Two electrons in LiH₂³⁺, with neighbouring nuclei 0.4 bohr apart

Nuclei of charges 3, 1 and 1 are fixed at the corners of an equilateral triangle of side 0.4 bohr. In atomic units and in the continuum, an electron has h = −∇²/2 − Σ Zₖ/rₖ. Bound the lowest level E of H = h₁ + h₂ + 1/r₁₂.

Final and intermediate bounds are rounded outwards (lower ones down, upper ones up). Gaps come from the printed bounds.

1. The united atom. Sharing the kinetic energy and the repulsion as 3/5, 1/5, 1/5 makes H an average of ions of charge 5. Their bare ground state has ⟨r₁₂⟩ = 7/16, so Bazley's projection gives E ≥ −25 + min(16/7, 75/8) = −159/7 ≥ −22.72.

2. The two lowest levels e₁ and e₂ of h. With K = (κ² − ∇²)/2, each 1/rₖ is K/κ on e^(−κrₖ) and at most K/(2κ) on its K-orthogonal complement (Coulomb Sturmians). In K's inner product their normalized overlap is S = (1 + κd)e^(−κd) at distance d. So h's nth level is at least −κ²/2 if Σ Zₖ + λₙ ≤ 2κ, where λₙ is the nth largest eigenvalue of SₖₗZₗ.
At κ = 4.33, S is at most 0.4834 (d = 0.4), and λ₁ is at most the largest row sum with the weights 1, 0.67, 0.67:
nucleus 1: 3 + 1.34·0.4834 ≤ 3.648
nuclei 2 and 3: 1 + (3.67·0.4834)/0.67 ≤ 3.648
As 5 + 3.648 ≤ 2·4.33, e₁ ≥ −4.33²/2 ≥ −9.38.
At κ = 3.01, S, rounded up by less than 0.001, is 0.662, and by interlacing λ₂ is at most the largest absolute row sum after subtracting 0.661 from every S:
nucleus 1: 3·0.339 + 2·0.001 = 1.019
nuclei 2 and 3: 0.339 + 4·0.001 = 0.343
As 5 + 1.019 ≤ 2·3.01, e₂ ≥ −4.54. Without repulsion, E ≥ −2·9.38 = −18.76.

3. Projecting on the unknown orbital. With Δ = e₂ − e₁, the dipole sum rule limits each coordinate's variance in h's ground state to 1/(2Δ), so ⟨r₁₂⟩ ≤ √(3/Δ) for two electrons in it. Bazley's bound 2e₁ + min(√(Δ/3), Δ) rises with both levels, so their lower bounds may stand in.
E ≥ −2·9.38 + min(√(4.84/3), 4.84) ≥ −17.49.

4. A trial state. Put both electrons in (1 + s)e^(−s) at the centre of charge, with s = 4.8r. Its kinetic energy is (3/14)·4.8², its self-repulsion is (5373/12544)·4.8, and its potential is 4.8·v(s), with v = 1/s − (1/s + 19/14 + 5s/7 + s²/7)e^(−2s).
Charge 3 at distance 0.4√0.12: s ≤ 0.66511 and v ≥ 0.60476.
Charge 2 at distance 0.4√0.52: s ≤ 1.3846 and v ≥ 0.51263.
So E ≤ (3/7)·4.8² − 9.6·(3·0.60476 + 2·0.51263) + (5373/12544)·4.8 ≤ −15.32.

Result: −17.49 ≤ E ≤ −15.32. Relative to the trial state's total binding, 15.32, the gaps are 48.3% (united atom), 22.5% (no repulsion) and 14.2% (sum rule). A Gaussian basis gives e₁ ≈ −8.99 and e₂ ≈ −3.29 (uncertified), with which step 3 would give −16.60. Every triplet lies above −9.38 − 4.54 = −13.92, so at least 1.4 above E.

Second case. Nuclei of charges 3, 1 and 1 are fixed at the corners of an equilateral triangle of side 1.1 bohr.

1. The united atom. As in the last case.

2. The two lowest levels e₁ and e₂ of h.
At κ = 4.02, S is at most 0.0652 (d = 1.1), and λ₁ is at most the largest row sum with the weights 1, 0.1, 0.1:
nucleus 1: 3 + 0.2·0.0652 ≤ 3.014
nuclei 2 and 3: 1 + (3.1·0.0652)/0.1 ≤ 3.022
As 5 + 3.022 ≤ 2·4.02, e₁ ≥ −4.02²/2 ≥ −8.09.
At κ = 3.08, S, rounded up by less than 0.001, is 0.149, and by interlacing λ₂ is at most the largest absolute row sum after removing nucleus 1:
nuclei 2 and 3: 1 + 0.149 = 1.149
As 5 + 1.149 ≤ 2·3.08, e₂ ≥ −4.75. Without repulsion, E ≥ −2·8.09 = −16.18.

3. Projecting on the unknown orbital.
E ≥ −2·8.09 + min(√(3.34/3), 3.34) ≥ −15.13.

4. A trial state. Put both electrons in e^(−s) at nucleus 1, with s = 2.7r. Its kinetic energy is (1/2)·2.7², its self-repulsion is (5/8)·2.7, and its potential is 2.7·v(s), with v = 1/s − (1/s + 1)e^(−2s).
Charge 3 at the centre: v = 1.
Charge 2 at distance 1.1: s = 2.97 and v ≥ 0.33318.
So E ≤ 2.7² − 5.4·(3 + 2·0.33318) + (5/8)·2.7 ≤ −10.82.

Result: −15.13 ≤ E ≤ −10.82. Relative to the trial state's total binding, 10.82, the gaps are 110% (united atom), 49.5% (no repulsion) and 39.8% (sum rule). A Gaussian basis gives e₁ ≈ −6.37 and e₂ ≈ −3.31 (uncertified), with which step 3 would give −11.73.

Third case. Nuclei of charges 3, 1 and 1 are fixed at the corners of an equilateral triangle of side 1.4 bohr.

1. The united atom. As in the last case.

2. The two lowest levels e₁ and e₂ of h.
At κ = 4.01, S is at most 0.0242 (d = 1.4), and λ₁ is at most the largest row sum with the weights 1, 0.037, 0.037:
nucleus 1: 3 + 0.074·0.0242 ≤ 3.002
nuclei 2 and 3: 1 + (3.037·0.0242)/0.037 ≤ 2.987
As 5 + 3.002 ≤ 2·4.01, e₁ ≥ −4.01²/2 ≥ −8.05.
At κ = 3.04, S, rounded up by less than 0.001, is 0.075, and by interlacing λ₂ is at most the largest absolute row sum after removing nucleus 1:
nuclei 2 and 3: 1 + 0.075 = 1.075
As 5 + 1.075 ≤ 2·3.04, e₂ ≥ −4.63. Without repulsion, E ≥ −2·8.05 = −16.1.

3. Projecting on the unknown orbital.
E ≥ −2·8.05 + min(√(3.42/3), 3.42) ≥ −15.04.

4. A trial state. Put both electrons in e^(−s) at nucleus 1, with s = 2.7r. Its kinetic energy is (1/2)·2.7², its self-repulsion is (5/8)·2.7, and its potential is 2.7·v(s), with v = 1/s − (1/s + 1)e^(−2s).
Charge 3 at the centre: v = 1.
Charge 2 at distance 1.4: s = 3.78 and v ≥ 0.26389.
So E ≤ 2.7² − 5.4·(3 + 2·0.26389) + (5/8)·2.7 ≤ −10.07.

Result: −15.04 ≤ E ≤ −10.07. Relative to the trial state's total binding, 10.07, the gaps are 126% (united atom), 59.9% (no repulsion) and 49.4% (sum rule). A Gaussian basis gives e₁ ≈ −5.95 and e₂ ≈ −3.11 (uncertified), with which step 3 would give −10.93.